A donor in a parabolic dot and a tilted magnetic field

The dot has frequency 1 along an axis at sin²θ = 0.5 to z, and 4 across it, and B = 1 lies along z. In effective atomic units and without spin, H = ½(p + A)² + 4.25x² + 8y² + 4.25z² − 7.5xz − 1/r, with A = (−½y, ½x, 0). Enclose E, the lowest level with even parity under inversion, in the 3D continuum.

Bounds, including intermediate ones, are rounded outwards (lower ones down, upper ones up). Gaps and percentages come from the printed numbers.

Expanded, H = H₀ − 1/r with H₀ = ½p² + 4.375x² + 8.125y² + 4.25z² − 7.5xz + ½L_z. Its normal modes have Ω⁶ − 34Ω⁴ + 296.5Ω² − 256 = 0, or Ω = 0.9837, 3.694 and 4.403. So its spectrum in the sector starts at E₀ ≈ 4.540.

By the diamagnetic inequality, 0.2(p + A)² − 1/r ≥ −0.5/0.4. The rest of H is at least 3.504, so E ≥ 2.254. Giving 0.2p² to the attraction puts its level n = 1 at −0.5/0.4. Then H₀ − 0.2p² has Ω⁶ − 20.6Ω⁴ + 106.3Ω² − 49.875 = 0, or Ω = 0.7213, 2.796 and 3.502, so it's at least 3.509. Together, E ≥ 2.259. From above, the trial function e^(−λr) with nℓ, m = 1s, 0 has ⟨H⟩ = 0.5λ² − λ + 16.75/λ², and λ = 2.7 gives E ≤ 3.243.

To prove E ≥ ε, show that H − ε has no negative eigenvalue. For a share t of the kinetic energy, write H − ε = [t(p² + λ²)/2 − 1/r] + W. The bracket is diagonal in the Sturmians, which are Coulomb functions with the common exponent λ and ⟨1/r⟩ = 1. Its entries are tλn − 1, with n = radial nodes + ℓ + 1, so only the first few are negative. If W ≥ 0, then W ≥ WP(PWP)⁻¹PW for any projector P (Aronszajn), and with P on a few Sturmians that leaves a finite matrix. For one function φ, with w = ⟨s, Wφ⟩ on each Sturmian s, the determinant changes sign, so that one negative eigenvalue is lifted, if ⟨φ, Wφ⟩ + Σw²/(tλn − 1) < 0. Sturmians left out of a table have w = 0.

Take t = 0.241, λ = 3.5 and ε = 2.466. Then H₀ − 0.1205p² has Ω⁶ − 25.9265Ω⁴ + 170.469Ω² − 106.683 = 0, or Ω = 0.83541, 3.1800 and 3.8879, so it's at least 3.9516. That is at least ε + tλ²/2 = 3.942125, so W ≥ 0. For the single Sturmian φ with nℓ, m = 1s, 0, which L_z annihilates,
  Wφ = [2.6565/r − 8.591 + 4.375x² + 8.125y² + 4.25z² − 7.5xz]φ.
The table has each operator's element between s and φ at λ = 1. By scaling, w is their sum with the weights −8.591/3.5 ≈ −2.45457, 4.375/3.5³ ≈ 0.102041, 8.125/3.5³ ≈ 0.189504, 4.25/3.5³ ≈ 0.0991254 and −7.5/3.5³ ≈ −0.174927, plus 2.6565 for s = φ.
s (nℓ, m) | overlap | x² | y² | z² | xz | w | tλn − 1 | w²/(tλn − 1)
1s, 0 | 1 | 1 | 1 | 1 | 0 | 0.59260 | −0.1565 | −2.2439
2s, 0 | −√2/2 | −3√2/2 | −3√2/2 | −3√2/2 | 0 | 0.90691 | 0.687 | 1.1972
3s, 0 | 0 | √3 | √3 | √3 | 0 | 0.67666 | 1.5305 | 0.29916
3d, 2 | 0 | 3/2 | −3/2 | 0 | 0 | −0.13119 | 1.5305 | 0.011245
3d, 1 | 0 | 0 | 0 | 0 | −3/2 | 0.26239 | 1.5305 | 0.044984
3d, 0 | 0 | −√6/2 | −√6/2 | √6 | 0 | −0.11426 | 1.5305 | 0.0085301
3d, −1 | 0 | 0 | 0 | 0 | 3/2 | −0.26239 | 1.5305 | 0.044984
3d, −2 | 0 | 3/2 | −3/2 | 0 | 0 | −0.13119 | 1.5305 | 0.011245
4s, 0 | 0 | −1/2 | −1/2 | −1/2 | 0 | −0.19534 | 2.374 | 0.016073
4d, 2 | 0 | −√6/4 | √6/4 | 0 | 0 | 0.053560 | 2.374 | 0.00121
4d, 1 | 0 | 0 | 0 | 0 | √6/4 | −0.10712 | 2.374 | 0.00483
4d, 0 | 0 | 1/2 | 1/2 | −1 | 0 | 0.046647 | 2.374 | 9.17e-4
4d, −1 | 0 | 0 | 0 | 0 | −√6/4 | 0.10712 | 2.374 | 0.00483
4d, −2 | 0 | −√6/4 | √6/4 | 0 | 0 | 0.053560 | 2.374 | 0.00121
The last column and ⟨φ, Wφ⟩ = 0.59260 add up to −0.0049 < 0. That lifts the bracket's only negative entry, so E ≥ 2.466.

Now P takes all Sturmians with n ≤ N. The upper bound is Rayleigh–Ritz's in the same shells, with its own λ, and both are checked in interval arithmetic.
N | functions | λ | t | lower | upper | gap/binding | seconds, given λ
1 | 1 | 3.5 | 0.241 | 2.468 | 3.25 | 0.39 | 0.02
2 | 2 | 4.5 | 0.163 | 2.500 | 2.86 | 0.18 | 0.03
3 | 8 | 4 | 0.1935 | 2.526 | 2.642 | 0.058 | 0.04
5 | 29 | 4 | 0.1913 | 2.5483 | 2.5601 | 0.0059 | 0.05
7 | 72 | 6 | 0.09776 | 2.55145 | 2.5531 | 8.3e-4 | 0.1
10 | 190 | 6 | 0.09774 | 2.552014 | 2.552081 | 3.4e-5 | 0.7
14 | 504 | 6 | 0.09773 | 2.5520325 | 2.5520366 | 2.1e-6 | 8
With E₀ ≈ 4.54036348, the binding energy obeys 1.9883268 ≤ E₀ − E ≤ 1.9883310, and relative gaps use its lower end. The earlier lower bounds fall short of the best upper one by 15% (diamagnetic inequality), 15% (shared kinetic energy) and 4.3% (one-function projection). For a host like ZnO (mass 0.27, permittivity 8) the energy unit is 115 meV, so this level lies about 229 meV below E₀ at 268 T.

Keeping only the lowest angular momenta, at N = 10 and the same λ, with t searched afresh:
max ℓ | its weight in ψ at N = 14 (uncertified) | lower | upper
0 | 0.9525 | 2.522 | 2.78
2 | 0.0446 | 2.5497 | 2.576
4 | 0.0027 | 2.55181 | 2.5548
6 | 2.0e-4 | 2.552002 | 2.55236

The best Ritz function's moments (uncertified), with the first trial's in brackets, are ⟨1/r⟩ ≈ 2.26 (2.70), ⟨x²⟩ ≈ 0.172 (0.137), ⟨y²⟩ ≈ 0.105 (0.137), ⟨z²⟩ ≈ 0.173 (0.137), ⟨xz⟩ ≈ 0.0668 (0) and ⟨L_z⟩ ≈ −0.0131 (0).

Other levels, bounded the same way:
sector | level | lower | upper | level − E ≥ | ≤
odd ℓ | 1 | 4.5230 | 4.5249 | 1.9709 | 1.9729

Varying a factor on the confining frequencies:
factor | E₀ | binding at least | at most
0.3 | 1.477 | 1.2575 | 1.2577
0.7 | 3.207 | 1.7153 | 1.7154
1 | 4.540 | 1.9883 | 1.9884
1.4 | 6.329 | 2.2983 | 2.2984